Li₄He¹³⁺ as a centred square, lowest π state: a lower bound from the local energy, built term by term

An electron moves around these fixed nuclei, with positions (x, y, z) in bohr:
  1: charge 2 at (0, 0, 0)
  2: charge 3 at (1.2, 0, 0)
  3: charge 3 at (0, 1.2, 0)
  4: charge 3 at (−1.2, 0, 0)
  5: charge 3 at (0, −1.2, 0)
E is the lowest level that is odd in z. In atomic units, without the constant repulsion between the nuclei, H = −∇²/2 + V, where V is the sum over the nuclei of −(charge)/(distance from the nucleus). The lowest such state is χ = z times a positive function, as it has no nodes beyond those that its symmetry forces. Since ∇²χ = 0, ∇²(χf) = χΔf, where Δf = ∇²f + 2∇χ·∇f/χ.
A variational calculation with many Gaussians gives E ≈ −8.137 (computed). The task is to prove a lower bound without a basis set.

Terms that are alike share a coefficient, and are written as sums:
  Σ is over all the nuclei
  Σ_A is over nucleus 1
  Σ_B is over nuclei 2, 3, 4 and 5
  Σ_K is over the pairs (1, 2), (1, 3), (1, 4) and (1, 5), 1.2 apart
  Σ_L is over the pairs (2, 3), (2, 5), (3, 4) and (4, 5), 1.7 apart
  Σ_T is over the triples (1, 2, 3), (1, 2, 5), (1, 3, 4) and (1, 4, 5)
Inside a sum, a, b and d are the electron's distances from the first, second and third nucleus. So |∇a| = 1 and Δa = 4/a, and c = ∇a·∇b is the cosine of the angle between the directions to the two nuclei. Also r² = x² + y² + z².

The local energy of φ = χ exp(−S) is
  W = Hφ/φ = V + ΔS/2 − |∇S|²/2.
For any state ψ of this symmetry, integration by parts gives ⟨ψ|H − W|ψ⟩ = ∫|∇ψ − ψ∇φ/φ|²/2 ≥ 0, so E ≥ inf W (Barta's inequality). Here S must be finite inside the region. It may have cusps, but no kink across a surface, which would add a delta function to W. W is concave in the coefficients of S, so optimizing them is a convex problem with one constraint for each configuration, and only a few constraints are active. Adding a multiple of f to S changes W at the rate Δf/2 − ∇S·∇f. It can raise the best bound by at most its coefficient times the sum of these rates, weighted by the active constraints' Lagrange multipliers. Limits are for ε → 0⁺. Where W diverges, the constraint is that its leading coefficient is not negative, and the rates are those of that coefficient. The rates use the printed coefficients. Multipliers and optimized values are only computed. The multipliers add up to 1, apart from those where W diverges, and negligible ones are left out. “Proved” means that W ≥ the bound was verified for all configurations by interval arithmetic on boxes, with 1/r as a coordinate far away, and with each pole bounded through its coefficient. Proved bounds are rounded down, and the gaps and their percentages come from the bounds and E as printed.

Start with S = α Σ_A(a) + β Σ_B(a), a product of orbitals on all the nuclei. W's poles at the nuclei must not be negative, so α ≥ 1 and β ≥ 3/2. But far away all the ∇a are parallel, so |∇S|² tends to at least 49, and the best bound is only −49/2. S needs each cusp only near its own nucleus.

Each new term comes from a scan of simple ones, with additive constants sized from the variational calculation. Every candidate in turn is added, with all the coefficients roughly optimized, and one is picked by how close its bound comes to the computed E, with a penalty for a long formula. The other candidates shown are sampled afterwards, favouring those that gain, but leaving out any that beat it or nearly tie. Pairs of the candidates shown are tried too, though some may be skipped. A pair is kept only if it looks clearly better than those tried that include the term picked and have no tiny coefficient. The search also tries dropping a term that it added earlier, or changing any additive constant in it. These tries are reported only when they are adopted.

Round 1. About 160 candidates are tried for a term γf, including these:
  f = Σ_K(b/(0.3 + a)), Δf = Σ_K(4/(b(0.3 + a)) − 4b/(a(0.3 + a)²) − 2c/(0.3 + a)² + 2b/(0.3 + a)³).
  f = Σ_K(a/(0.3 + b)), Δf = Σ_K(4/(a(0.3 + b)) − 4a/(b(0.3 + b)²) − 2c/(0.3 + b)² + 2a/(0.3 + b)³).
  f = 1/(0.2 + r²), Δf = 8r²/(0.2 + r²)³ − 10/(0.2 + r²)².
  f = ln(2 Σ_A(exp(−1.5a)) + Σ_B(exp(−1.5a))).
With all the coefficients optimized again:
  f | best γ | bound
  Σ_K(b/(0.3 + a)) | −0.41 | −9.71
  Σ_K(a/(0.3 + b)) | −0.47 | −9.73
  1/(0.2 + r²) | no gain (meaning under about 1% of what is left to gain)
  ln(2 Σ_A(exp(−1.5a)) + Σ_B(exp(−1.5a))) | −1.2 | −8.21
Keep ln(2 Σ_A(exp(−1.5a)) + Σ_B(exp(−1.5a))), so that S = α Σ_A(a) + β Σ_B(a) + γ ln(2 Σ_A(exp(−1.5a)) + Σ_B(exp(−1.5a))).
With γ = −1.18, β = 0.507 and α = −0.33, E ≥ −8.21 is proved, which leaves a gap of 0.073 to the computed E.
At the optimum, the active constraints are:
  (1) (0.34, 0.34, 0.7), 0.85 from nucleus 1: multiplier 0.86
  (2) (1.8, 0, 0), 0.60 from nucleus 2: multiplier 0.14
  (3) (ε, 0, 0), on nucleus 1: εW → 2α − 2.25γ − 2 (to three digits), multiplier 0.046

Round 2. About 130 candidates are tried for a term δf, including these:
  f = x²y²/(2 + r²)², Δf = 2x²/(2 + r²)² + 2y²/(2 + r²)² − 52x²y²/(2 + r²)³ + 24r²x²y²/(2 + r²)⁴.
  f = Σ_L((a − b)²), Δf = Σ_L(20 − 8a/b − 8b/a − 4c).
  f = Σ_K(ln(2 + (a − b)²)), Δf = Σ_K(8(a − b)/(a(2 + (a − b)²)) − 8(a − b)/(b(2 + (a − b)²)) + 4(1 − c)/(2 + (a − b)²) + 8(a − b)²(c − 1)/(2 + (a − b)²)²).
  f = ln(Σ(1/(5 + a²))), for which, with m for the sum, ∇m = Σ((−2a/(5 + a²)²)∇a), Δm = Σ(8a²/(5 + a²)³ − 10/(5 + a²)²) and Δf = Δm/m − |∇m|²/m².
  f = Σ_L(1/(1 + ab)), Δf = Σ_L(−4a/(b(1 + ab)²) − 4b/(a(1 + ab)²) − 2c/(1 + ab)² + 2a²/(1 + ab)³ + 2b²/(1 + ab)³ + 4abc/(1 + ab)³).
  f = Σ_L((a − b)²/(a + b)²), Δf = Σ_L(8(a − b)/(a(a + b)²) − 8(a − b)/(b(a + b)²) + 4(1 − c)/(a + b)² − 8(a − b)²/(a(a + b)³) − 8(a − b)²/(b(a + b)³) + 12(1 + c)(a − b)²/(a + b)⁴).
With all the coefficients optimized again:
  f | rates at (1), (2), (3) | weighted sum | best δ | bound
  x²y²/(2 + r²)² | 0.0086, 0.12, 0 | 0.024 | 0.20 | −8.205
  Σ_L((a − b)²) | 3.3, −13, 0 | 1.0 | 0.016 | −8.201
  Σ_K(ln(2 + (a − b)²)) | 0.96, −1.3, −5.6 | 0.39 | 0.055 | −8.192
  ln(Σ(1/(5 + a²))) | −0.14, 0.57, 0 | −0.041 | −0.97 | −8.182
  Σ_L(1/(1 + ab)) | 0.16, 1.7, 0 | 0.38 | 0.070 | −8.186
  Σ_L((a − b)²/(a + b)²) | 0.55, 0.32, 0 | 0.52 | 0.041 | −8.194
Keep ln(Σ(1/(5 + a²))), so that S = α Σ_A(a) + β Σ_B(a) + γ ln(2 Σ_A(exp(−1.5a)) + Σ_B(exp(−1.5a))) + δ ln(Σ(1/(5 + a²))).
With δ = −1, γ = −1.173, β = 0.405 and α = −0.32, E ≥ −8.184 is proved, which leaves a gap of 0.047.
At the optimum, the active constraints are:
  (1) (0.55, 0, 0.93), 1.1 from nuclei 1 and 2: multiplier 0.72
  (2) (0.5, 0, 0), 0.50 from nucleus 1: multiplier 0.19
  (3) (0, 1.65, 0), 0.45 from nucleus 3: multiplier 0.09
  (4) (ε, 0, 0), on nucleus 1: εW → 2α − 2.25γ − 2 (to three digits), multiplier 0.0072

Round 3. About 110 candidates are tried for a term ηf, including these:
  f = z²/(0.2 + r²)², Δf = 6/(0.2 + r²)² − 36z²/(0.2 + r²)³ + 24r²z²/(0.2 + r²)⁴.
  f = Σ_K(ln(1 + (a − b)²)), Δf = Σ_K(8(a − b)/(a(1 + (a − b)²)) − 8(a − b)/(b(1 + (a − b)²)) + 4(1 − c)/(1 + (a − b)²) + 8(a − b)²(c − 1)/(1 + (a − b)²)²).
  f = Σ_L((a − b)⁴), Δf = Σ_L(16(a − b)³/a − 16(a − b)³/b + 24(1 − c)(a − b)²).
  f = ln(Σ(1/(2 + a²))), for which, with m for the sum, ∇m = Σ((−2a/(2 + a²)²)∇a), Δm = Σ(8a²/(2 + a²)³ − 10/(2 + a²)²) and Δf = Δm/m − |∇m|²/m².
  f = ln(0.03 Σ_A(exp(−1.2a)) + Σ_B(exp(−1.2a))).
Two more from the sample are left out, because their weighted sums of rates are unreliable.
With all the coefficients optimized again:
  f | rates at (1), (2), (3), (4) | weighted sum | best η | bound
  z²/(0.2 + r²)² | 0.18, 15, 0.35, 0 | 3.0 | 0.0044 | −8.178
  Σ_K(ln(1 + (a − b)²)) | 1.9, −2.3, −2.7, −7.9 | 0.63 | 0.034 | −8.165
  Σ_L((a − b)⁴) | 4.6, 9.3, −81, 0 | −2.2 | −0.00054 | −8.182
  ln(Σ(1/(2 + a²))) | 0.297, −1.21, 0.400, 0 | 0.020 | 0.11 | −8.182
  ln(0.03 Σ_A(exp(−1.2a)) + Σ_B(exp(−1.2a))) | 0.593, −1.95, −0.494, −0.0736 | 0.011 | no gain
Keep Σ_K(ln(1 + (a − b)²)), so that S = α Σ_A(a) + β Σ_B(a) + γ ln(2 Σ_A(exp(−1.5a)) + Σ_B(exp(−1.5a))) + δ ln(Σ(1/(5 + a²))) + η Σ_K(ln(1 + (a − b)²)).
With η = 0.03, δ = −1.25, γ = −1.25, β = 0.34 and α = −0.288, E ≥ −8.166 is proved, which leaves a gap of 0.029.
At the optimum, the active constraints are:
  (1) (0.83, 0, 0.83), 0.91 from nucleus 2: multiplier 0.84
  (2) (0, 0.6, 0), 0.60 from nuclei 1 and 3: multiplier 0.1
  (3) (0.4, 0, 0), 0.40 from nucleus 1: multiplier 0.06
  (4) (ε, 0, 0), on nucleus 1: εW → 2α − 2.25γ − 7.87η − 2 (to three digits), multiplier 0.045

Round 4. About 110 candidates are tried for a term ζf, including these:
  f = 1/(2 + r²), Δf = 8r²/(2 + r²)³ − 10/(2 + r²)².
  f = x²y²/(1 + r²)³, Δf = 2x²/(1 + r²)³ + 2y²/(1 + r²)³ − 78x²y²/(1 + r²)⁴ + 48r²x²y²/(1 + r²)⁵.
  f = Σ_K(ln(a² + b²)), Δf = Σ_K(20/(a² + b²) − 4a²/(a² + b²)² − 4b²/(a² + b²)² − 8abc/(a² + b²)²).
  f = x²y²/(0.2 + r²)³, Δf = 2x²/(0.2 + r²)³ + 2y²/(0.2 + r²)³ − 78x²y²/(0.2 + r²)⁴ + 48r²x²y²/(0.2 + r²)⁵.
With all the coefficients optimized again:
  f | rates at (1), (2), (3), (4) | weighted sum | best ζ | bound
  1/(2 + r²) | 0.19, −0.60, −0.84, 0 | 0.049 | 0.16 | −8.1599
  x²y²/(1 + r²)³ | 0.051, 0.14, 0.10, 0 | 0.063 | 0.11 | −8.1589
  Σ_K(ln(a² + b²)) | −3.66, 19.5, 21.0, 0 | 0.14 | no gain
  x²y²/(0.2 + r²)³ | 0.18, 2.0, 3.4, 0 | 0.56 | 0.0012 | −8.1644
Keep x²y²/(1 + r²)³, so that S = α Σ_A(a) + β Σ_B(a) + γ ln(2 Σ_A(exp(−1.5a)) + Σ_B(exp(−1.5a))) + δ ln(Σ(1/(5 + a²))) + η Σ_K(ln(1 + (a − b)²)) + ζx²y²/(1 + r²)³.
With ζ = 0.1, η = 0.03, δ = −1.3, γ = −1.245, β = 0.335 and α = −0.284, E ≥ −8.16 is proved, which leaves a gap of 0.023.
At the optimum, the active constraints are:
  (1) (0.79, 0, 0.86), 0.95 from nucleus 2: multiplier 0.4
  (2) (0.76, 0.76, 0.8), 1.2 from nuclei 2 and 3: multiplier 0.37
  (3) (0.31, 0.31, 0), 0.44 from nucleus 1: multiplier 0.12
  (4) (0, 0.6, 0), 0.60 from nuclei 1 and 3: multiplier 0.1
  (5) (0, 1.5, 0), 0.30 from nucleus 3: multiplier 0.01

Round 5. About 100 candidates are tried for a term κf, including these:
  f = Σ_L(ln(a² + b²)), Δf = Σ_L(20/(a² + b²) − 4a²/(a² + b²)² − 4b²/(a² + b²)² − 8abc/(a² + b²)²).
  f = Σ_K((a − b)⁴), Δf = Σ_K(16(a − b)³/a − 16(a − b)³/b + 24(1 − c)(a − b)²).
  f = Σ_K(b/(0.3 + a)).
  f = Σ_K(ln(a² + b²)).
With all the coefficients optimized again:
  f | rates at (1), (2), (3), (4), (5) | weighted sum | best κ | bound
  Σ_L(ln(a² + b²)) | −2.32, −3.20, 10.1, 9.20, −5.53 | −0.035 | no gain
  Σ_K((a − b)⁴) | 2.2, 0.86, −20, −13, −40 | −2.9 | −0.0014 | −8.1555
  Σ_K(b/(0.3 + a)) | 1.88, 1.65, −12.5, −2.21, 2.94 | −0.33 | −0.0055 | −8.1580
  Σ_K(ln(a² + b²)) | −3.79, −5.24, 18.5, 19.5, −7.89 | 0.64 | 0.0012 | −8.1584
Keep Σ_K((a − b)⁴), so that S = α Σ_A(a) + β Σ_B(a) + γ ln(2 Σ_A(exp(−1.5a)) + Σ_B(exp(−1.5a))) + δ ln(Σ(1/(5 + a²))) + η Σ_K(ln(1 + (a − b)²)) + ζx²y²/(1 + r²)³ + κ Σ_K((a − b)⁴).
With κ = −0.0014, ζ = 0.14, η = 0.027, δ = −1.3, γ = −1.221, β = 0.342 and α = −0.282, E ≥ −8.156 is proved, which leaves a gap of 0.019.
At the optimum, the active constraints with the largest multipliers are:
  (1) (0, 0, 1.08), 1.1 from nucleus 1: multiplier 0.39
  (2) (0.8, 0, 0.67), 0.78 from nucleus 2: multiplier 0.2
  (3) (0.8, 0.8, 0.7), 1.1 from nuclei 2 and 3: multiplier 0.17
  (4) (0, 0, 0.48), 0.48 from nucleus 1: multiplier 0.1

Round 6. About 90 candidates are tried for a term νf, including these:
  f = Σ_K(1/(2 + ab)), Δf = Σ_K(−4a/(b(2 + ab)²) − 4b/(a(2 + ab)²) − 2c/(2 + ab)² + 2a²/(2 + ab)³ + 2b²/(2 + ab)³ + 4abc/(2 + ab)³).
  f = Σ_K(b/(3 + a)), Δf = Σ_K(4/(b(3 + a)) − 4b/(a(3 + a)²) − 2c/(3 + a)² + 2b/(3 + a)³).
  f = ln(0.03 Σ_A(exp(−2a)) + Σ_B(exp(−2a))).
  f = Σ_T(1/(a + b + d)).
  f = ln(Σ(1/(2 + a²))).
With all the coefficients optimized again:
  f | best ν | bound
  Σ_K(1/(2 + ab)) | 0.14 | −8.1522
  Σ_K(b/(3 + a)) | −0.080 | −8.1545
  ln(0.03 Σ_A(exp(−2a)) + Σ_B(exp(−2a))) | 0.018 | −8.1541
  Σ_T(1/(a + b + d)) | 0.011 | −8.1552
  ln(Σ(1/(2 + a²))) | 0.17 | −8.1532
Keep Σ_K(1/(2 + ab)), so that S = α Σ_A(a) + β Σ_B(a) + γ ln(2 Σ_A(exp(−1.5a)) + Σ_B(exp(−1.5a))) + δ ln(Σ(1/(5 + a²))) + η Σ_K(ln(1 + (a − b)²)) + ζx²y²/(1 + r²)³ + κ Σ_K((a − b)⁴) + ν Σ_K(1/(2 + ab)).
With ν = 0.13, κ = −0.003, ζ = 0.14, η = 0.016, δ = −1.2, γ = −1.22, β = 0.356 and α = −0.2083, E ≥ −8.1528 is proved, which leaves a gap of 0.016.

In all, S = −0.2083 Σ_A(a) + 0.356 Σ_B(a) − 1.22 ln(2 Σ_A(exp(−1.5a)) + Σ_B(exp(−1.5a))) − 1.2 ln(Σ(1/(5 + a²))) + 0.016 Σ_K(ln(1 + (a − b)²)) + 0.14x²y²/(1 + r²)³ − 0.003 Σ_K((a − b)⁴) + 0.13 Σ_K(1/(2 + ab))
gives E ≥ −8.1528. The gap is 0.19% of the binding energy, −E.